Weighted clusters for the spin-1/2 XXZ model on the centred pyrochlore lattice, J = (1, 0.8), Δ = 1.5

Spins 1/2 sit on the infinite centred pyrochlore lattice (an extra site inside every tetrahedron). Its 3D cell has six sites (A1 to A4, B1, B2), and A2(0,1,0) is A2 shifted by (0,1,0) cells. Each cell's 20 bonds form two symmetry classes:
class 1, J₁ = 1: A1–A2, A1–A2(0,1,0), A1–A3, A1–A3(1,0,0), A1–A4, A1–A4(0,0,−1), A2–A3, A2–A3(1,−1,0), A2–A4, A2–A4(0,−1,−1), A3–A4, A3–A4(−1,0,−1) (making a connected net)
class 2, J₂ = 0.8: A1–B1, A1–B2, A2–B1(0,−1,0), A2–B2, A3–B1(−1,0,0), A3–B2, A4–B1(0,0,1), A4–B2 (spokes, making a connected net)
H = Σ J (SˣᵢSˣⱼ + SʸᵢSʸⱼ + Δ SᶻᵢSᶻⱼ) counts each bond once, with Δ = 1.5 and ħ = 1. Bound the ground-state energy per site, e.

Bounds are rounded outwards (lower ones down, upper ones up). Gaps and percentages come from the printed numbers.

Let t₁, t₂ be the means of ⟨SˣSˣ + SʸSʸ⟩ over each class and z₁, z₂ those of ⟨SᶻSᶻ⟩ over each class. Then e = 2t₁ + (16/15)t₂ + 3z₁ + 1.6 z₂. One bond splits by its total Sᶻ, with levels −0.875, 0.125, 0.375 in class 1; −0.7, 0.1, 0.3 in class 2. Term by term, e ≥ −2 × 0.875 − (4/3) × 0.7 > −2.6834.

Any state bounds e from above. These repeat a unit along the given cell vectors, perhaps with commuting or disjoint gates on top, so that interval arithmetic can evaluate them on the infinite lattice.
optimized unit | repeated by | e ≤
six unentangled spins | (1,0,0) (0,1,0) (0,0,1) | −0.2737
six spins with 20 commuting gates exp(−iθSᶻSᶻ), one a bond, in local axes | (1,0,0) (0,1,0) (0,0,1) | −0.4072
one 16-site and one 8-site cluster | (1,0,2) (1,0,0) (1,−2,0) | −0.4098
one 16-site and one 8-site cluster joined by three 4-site and one 3-site gate | (1,0,2) (1,0,0) (1,−2,0) | −0.4320

For Anderson's cluster bound, spread one cell's total couplings, 12 for t₁, 6.4 for t₂, 18 for z₁ and 9.6 for z₂, over the matching terms in a cluster, to make an operator W. Averaged over its symmetry copies, ⟨W⟩ = 6e in the ground state, so e ≥ λ/6 for its lowest eigenvalue λ. The weights can be tuned, and other terms added with weights that cancel over equivalent places, since neither changes that average. These are six of 49 clusters tried with tuned weights, each the best trade-off of bound and simplicity in its size range, except IV, picked as a weaker contrast:
I, B1 with its four neighbours: B1, A1, A2(0,1,0), A3(1,0,0), A4(0,0,−1)
II, a tetrahedron with three of its 13 neighbours: A1, A2, A4, B2, A3, A1(0,−1,0), A4(0,−1,−1)
III, A1 with its eight neighbours: A1, B1, B2, A2, A3, A4, A2(0,1,0), A3(1,0,0), A4(0,0,−1)
IV, B1 with its four neighbours and four further sites: B1, A1, A2(0,1,0), A3(1,0,0), A4(0,0,−1), B2, B2(1,0,0), B2(0,1,0), B2(0,0,−1)
V, B1 with its four neighbours and seven further sites: B1, A1, B2, A2(0,1,0), A3(1,0,0), A4(0,0,−1), A2, A3, A4, A1(1,0,0), A1(0,1,0), A1(0,0,−1)
VI, a class-2 bond with its seven neighbours and five further sites: A1, B1, A2(0,1,0), B2, A3(1,0,0), A4(0,0,−1), A2, A3, A4, B2(0,1,0), A1(0,1,0), A3(0,1,0), A4(0,1,0), A1(0,−1,0)

The table has certified lower bounds on e, with the number of free weights in brackets. The gap is from a row's best bound to the best trial state's energy, relative to that energy's magnitude, 0.4320.
cluster | sites | bonds by class | equal weights | tuned weights | added pair terms | added four-site terms | gap | seconds
I | 5 | 6+4 | −0.5834 | none free | none free | none free | 35% | <0.1
II | 7 | 9+4 | −0.6353 | −0.5548 (14) | −0.5548 (16) | −0.5532 (99) | 28% | 0.6
III | 9 | 12+8 | −0.5609 | −0.5127 (4) | none free | −0.5097 (12) | 18% | 1
IV | 9 | 6+8 | −0.7665 | −0.5834 (2) | none free | none free | 35% | 0.7
V | 12 | 15+8 | −0.7403 | −0.5128 (14) | −0.5127 (22) | not run | 19% | 7
VI | 14 | 19+12 | −0.6046 | −0.5082 (40) | −0.5053 (90) | not run | 17% | 100
On VI, tuned weights close 56% of the gap from −0.6046 and added pair terms 1.7%. The 7 sites of II beat the 9 of IV by 0.0302.

Number the sites of III from 1 to 9. Each row's terms share its weight evenly.
for | terms | equal weight | mean in a ground state of that W | tuned weight
t₁ | 1–4, 1–5, 1–6, 1–7, 1–8, 1–9 | 6 | −0.102 | 8.22
t₁ | 4–5, 4–6, 5–6, 7–8, 7–9, 8–9 | 6 | −0.167 | 3.78
t₂ | 1–2, 1–3 | 1.6 | 0.076 | 2.63
t₂ | 2–7, 2–8, 2–9, 3–4, 3–5, 3–6 | 4.8 | −0.089 | 3.77
z₁ | 1–4, 1–5, 1–6, 1–7, 1–8, 1–9 | 9 | −0.052 | 11.24
z₁ | 4–5, 4–6, 5–6, 7–8, 7–9, 8–9 | 9 | −0.083 | 6.76
z₂ | 1–2, 1–3 | 2.4 | 0.043 | 3.49
z₂ | 2–7, 2–8, 2–9, 3–4, 3–5, 3–6 | 7.2 | −0.045 | 6.11
Equal weights let t₂ be −0.089 on 2–7 but 0.076 on the equivalent 1–2. Tuning gives these two terms the weights 0.63 and 1.3, and both means become −0.093 in a mixture of the tuned W's lowest states. For total Sᶻ = 1/2, 3/2, 5/2, 7/2, 9/2, W's lowest levels are −3.0775, −3.0753, −2.0699, −1.0442, 6.9000. With these rounded weights, interval Cholesky factorization proves W ≥ −3.0775, so e ≥ −0.5130. The table's −0.5127 comes from a separate certificate, with the weights tuned to seven decimals.

The best lower bound is the table's entry for VI with added pair terms, whose certificate isn't printed. So −0.5053 ≤ e ≤ −0.4320, which is 0.1583 to 0.2316 below the unentangled state's −0.2737.
uncertified mean | optimum of cluster VI | best trial state | difference × coefficient in e
t₁ | −0.0956 | −0.0641 | 0.0630
t₂ | −0.0875 | −0.1009 | −0.0143
z₁ | −0.0519 | −0.0372 | 0.0441
z₂ | −0.0406 | −0.0529 | −0.0197
The last column adds up to 0.0731, which differs from cluster VI's gap of 0.0733 owing to rounding.

Retuning cluster III, without added terms, at other values of Δ gives these bounds, beside its uncertified means:
Δ | e ≥ | t₁ | t₂ | z₁ | z₂
0 | −0.2974 | −0.11 | −0.08 | −0.04 | −0.05
0.5 | −0.3667 | −0.10 | −0.08 | −0.04 | −0.05
1 | −0.4387 | −0.10 | −0.08 | −0.05 | −0.04
2 | −0.5881 | −0.09 | −0.09 | −0.06 | −0.04
2.5 | −0.6642 | −0.09 | −0.09 | −0.06 | −0.03
3.5 | −0.8183 | −0.09 | −0.09 | −0.06 | −0.03
Used as a trial state at another Δ, the original ground state has energy e + (2z₁ + (16/15)z₂)(Δ − 1.5), which can't be below that row's bound. Since e ≤ −0.4320, Δ = 3.5 gives 2z₁ + (16/15)z₂ ≥ (−0.8183 + 0.4320)/2 ≥ −0.194 and Δ = 0 gives 2z₁ + (16/15)z₂ ≤ (−0.2974 + 0.4320)/(−1.5) ≤ −0.089.